Two-photon Rabi model with a Stark term and a Kerr term: lowest level of a sector

A doublet (σz = ±1, σ₊ = σ₋† = |↑⟩⟨↓|) couples to an untruncated oscillator a. In units of a's quantum,
H = a†a + σz − 0.5σz a†a + 0.2a†²a² + 0.3(a² + a†²)(σ₊ + σ₋).
Enclose the lowest energy E among the states that H connects to |0,↑⟩ (no quanta).

Bounds are rounded outwards (lower ones down, upper ones up). Gaps, misses and percentage errors come from the printed numbers.

a²σ₋ annihilates |0,↑⟩, and a†²σ₋ and a†²σ₊ alternately generate |0,↑⟩, |2,↓⟩, |4,↑⟩, |6,↓⟩, |8,↑⟩, …. In this chain d(n) = ⟨n|H|n⟩ and β(n) = ⟨n−1|H|n⟩², counting sites from 0.
|4j,↑⟩: d(2j) = 4j + 1 − 0.5(4j) + 0.2(4j)(4j−1) = 3.2j² + 1.2j + 1, β(2j) = 0.09(4j)(4j−1).
|4j+2,↓⟩: d(2j+1) = (4j+2) − 1 + 0.5(4j+2) + 0.2(4j+2)(4j+1) = 3.2j² + 8.4j + 2.4, β(2j+1) = 0.09(4j+2)(4j+1).
Thus d = 1, 2.4, 5.4, 14, 16.2, 32, 33.4, 56.4, … and β = 0, 0.18, 1.08, 2.7, 5.04, 8.1, 11.88, 16.38, ….

For any weight q > 0, a link can lower the energy by at most qψ(n)² + (β/q)ψ(n−1)², by a completed square. So H ≥ diag R, with R(n) = d(n) − q(n) − β(n+1)/q(n+1) and q(0) = 0. The weights q(2j) = 0.8(4j) and q(2j+1) = 0.6(4j+2) give
R(2j) = 3.2j² + 1.2j + 1 − 0.8(4j) − 0.15(4j+1) = 3.2j² − 2.6j + 0.85,
R(2j+1) = 3.2j² + 8.4j + 2.4 − 0.6(4j+2) − 0.1125(4j+3) = 3.2j² + 5.55j + 0.8625.
So R = 0.85, 0.8625, 1.45, 9.6125, 8.45, … and E ≥ R(0) = 0.85.

Now keep sites 0 to 3 exact. For the tail, q(2j) = 4j and q(2j+1) = 2(4j+2) give
R(2j) = 3.2j² + 1.2j + 1 − 4j − 0.045(4j+1) = 3.2j² − 2.98j + 0.955,
R(2j+1) = 3.2j² + 8.4j + 2.4 − 2(4j+2) − 0.09(4j+3) = 3.2j² + 0.04j − 1.87.
Beyond site 3, R(n) ≥ R(4) = 7.795 ≥ x = 0.8603, so there the pivots of H − x, eliminated inwards by p(n) = d(n) − x − β(n+1)/p(n+1), are at least q(n). From q(4) = 8, rounding down:
p(3): 13.1397 − 5.04/8 → 12.5097
p(2): 4.5397 − 2.7/12.5097 → 4.3238
p(1): 1.5397 − 1.08/4.3238 → 1.2899
p(0): 0.1397 − 0.18/1.2899 → 0.0001
All are positive, so E ≥ 0.8603. The state ψ = (100, −33, 8, −1) has Σψ² = 11154 and Σdψ² = 10000 + 2613.6 + 345.6 + 14 = 12973.2, and the links subtract 2(3300√0.18 + 264√1.08 + 8√2.7) ≥ 3375.1, so ⟨H⟩ ≤ (12973.2 − 3375.1)/11154 ≤ 0.8606.

The coupling lowers the level by S = d(0) − E ≈ 0.140. Each row is a separate certificate, whose pivots keep more digits than the worked ones.
last site kept | lower (pivots) | upper (chain cut there) | gap/S | time
1 | 0.858 | 0.882 | 0.17 | 3 ms
2 | 0.8603 | 0.8616 | 0.0093 | 3 ms
3 | 0.860440 | 0.860499 | 4.2e-4 | 4 ms
4 | 0.86046835 | 0.86046918 | 5.9e-6 | 4 ms
5 | 0.860468637 | 0.860468656 | 1.4e-7 | 4 ms

The bound 0.85 misses by 7.5% of S, of which 52% is ⟨R⟩ − R(0) and 48% the dropped squares. Uncertified, ⟨a†a⟩ ≈ 0.217 and ⟨σz⟩ ≈ 0.806.

Second-order perturbation theory about site 0 gives 1 − 0.18/1.4 ≈ 0.871429, which is too high by 7.8% of S. Fourth order adds (0.18/1.4²)(0.18/1.4 − 1.08/4.4) ≈ −0.010734, and the sum, 0.860695, is too high by 0.16% of S. Without the even links (rotating-wave approximation) the lowest level is in the pair |0,↑⟩, |2,↓⟩, at 1.7 − √(0.7² + 0.18) ≈ 0.8815, which is too high by 15% of S.

With the couplings scaled by λ, new round weights, and the miss and S taken from each row's upper bound:
λ | bound from the least R | E | its miss/S
0.25 | 0.991000 | [0.991922, 0.991923] | 11%
0.5 | 0.96400 | [0.96718, 0.96719] | 9.7%
1.5 | 0.528 | [0.655, 0.656] | 37%
2 | −0.413 | [0.317, 0.318] | 107%
3 | −2.30 | [−0.83, −0.82] | 81%